Band bottom of a hexagonal array of dots and antidots with plane group p31m

A particle in the infinite continuum has H = −∇²/(4π²) + V. The cell is spanned by two unit vectors 120° apart. With centres in fractional coordinates, V = 30 in discs of radius 0.06 centred at (0, 0.2), (0.2, 0) and (0.8, 0.8); V = −30 in discs of radius 0.12 centred at (0, 1/2), (1/2, 0) and (1/2, 1/2); and V = 0 elsewhere. Bound its least energy E₀.

Bounds are rounded outwards (lower ones down, upper ones up), and each term in a sum's upper bound is rounded up. Percentage widths come from the printed numbers.

The discs fill f = 3×π×0.06²/(√3/2) ≈ 0.039178 and 3×π×0.12²/(√3/2) ≈ 0.1567123 of the cell. So ⟨V⟩ ≈ −3.52603, its variance is σ² ≈ 163.87, and −30 ≤ E₀ ≤ −3.52. Wave vectors are listed in the reciprocal basis, so exp(2πi G·r) is periodic for integers G = (h, j), and |G|² = (4/3)[h² + hj + j²]. The ground state is periodic, and every wave but the constant has kinetic energy t = |G|² ≥ 4/3. Temple's bound fails, since 4/3 − 30 doesn't exceed ⟨V⟩. Capping all those t at 4/3 lowers H to 4/3 + V minus 4/3 times the projector on the constant. So E is a lower bound if 4/3 + V − E is positive, with harmonic mean at least 4/3. At E = −28.89 that mean is 1/(0.039178/(4/3 + 58.89) + 0.1567123/(4/3 − 1.11) + 0.8041097/(4/3 + 28.89)) ≈ 1.372.

The Fourier coefficients are V(G) = Σ V f F S, where F = 2J₁(x)/x at x = 2π|G| × radius, and S is the mean of exp(−2πi G·r) over the centres. Let w sum |V(G)|² over a set of equivalent G, so that by Parseval the w total σ². Off the constant, H ≥ t − 30, so by the Schur complement any E below −86/3 with Σ w/(t − 30 − E) ≤ ⟨V⟩ − E is a lower bound. Try E = −30.85, with F and w calculated from unrounded values:

G | count | t | x | F | S | w | w/(t + 0.85) ≤
(1, 0) | 6 | 4/3 | 0.44, 0.87 | 0.976, 0.908 | 0.539, −0.333 | 25.025 | 11.462
(1, 1) | 6 | 4 | 0.75, 1.51 | 0.931, 0.741 | −0.064 − 0.438i, −0.333 | 8.537 | 1.761
(2, 0) | 6 | 16/3 | 0.87, 1.74 | 0.908, 0.666 | −0.206, 1 | 67.37 | 10.896
(2, 1) | 12 | 28/3 | 1.15, 2.30 | 0.843, 0.468 | −0.436 − 0.709i, −0.333 | 7.01 | 0.689
(3, 0) | 6 | 12 | 1.31, 2.61 | 0.801, 0.358 | −0.206, −0.333 | 0.808 | 0.063
(2, 2) | 6 | 16 | 1.51, 3.02 | 0.741, 0.221 | −0.436 − 0.709i, 1 | 14.37 | 0.853
(3, 1) | 12 | 52/3 | 1.57, 3.14 | 0.722, 0.182 | −0.064 − 0.438i, −0.333 | 2.30 | 0.127
(4, 0) | 6 | 64/3 | 1.74, 3.48 | 0.666, 0.083 | 0.539, 1 | 0.00593 | 0.001

The remaining 38.44, or 23% of σ², has t ≥ 76/3 and adds at most 1.469. The total, 27.321, is under ⟨V⟩ − E ≥ 27.323, so E₀ ≥ −30.85, which is worse than −28.89, and even than min V.

Now keep all waves below t = Λ, and write [g] for a function's matrix in them. Schur's bound subtracts ([V²] − [V]²)/(Λ − 30 − E) from [V]. Capping the kinetic energy at Λ replaces [V] by [1/(Λ + V − E)]⁻¹ − Λ + E, since a positive g is at least [1/g]⁻¹. Either way, E is a lower bound if t plus that matrix has no eigenvalue below E.

waves | Λ | Ritz (upper) | Schur | capped | width/(⟨V⟩ − E₀) | time
1 | 4/3 | −3.52 | −34.04 | −28.89 | 127% | 4 ms
7 | 4 | −8.74 | −34.71 | −26.99 | 91% | 6 ms
19 | 28/3 | −18.75 | −33.14 | −25.21 | 32% | 8 ms
73 | 28 | −23.30 | −24.73 | −23.96 | 3.3% | 23 ms
199 | 76 | −23.46 | −23.69 | −23.63 | 0.85% | 0.1 s
595 | 676/3 | −23.499 | −23.542 | −23.539 | 0.20% | 2.3 s

So −23.539 ≤ E₀ ≤ −23.499. From 73 waves on, the width falls about as Λ^−1.3. The Ritz state has kinetic energy 5.1, and 9.0×10⁻⁵% and 95% of its weight in the two sets of discs, which fill 3.9% and 16%.

Second-order perturbation theory has Σw/t ≈ 18.769 + 2.134 + 12.632 + 0.751 + 0.067 + 0.898 + 0.133 + 0.0003, plus at most 1.518. Its energy, in [−40.43, −38.91], is provably too low.

At other strengths:

V scaled by | ⟨V⟩ | capped, one wave | E₀ from 199 waves
−1 | 3.53 | −28.73 | [−13.63, −12.81]
0.25 | −0.88 | −6.42 | [−3.400, −3.378]
1 | −3.53 | −28.89 | [−23.63, −23.46]
4 | −14.10 | −118.88 | [−112.35, −111.61]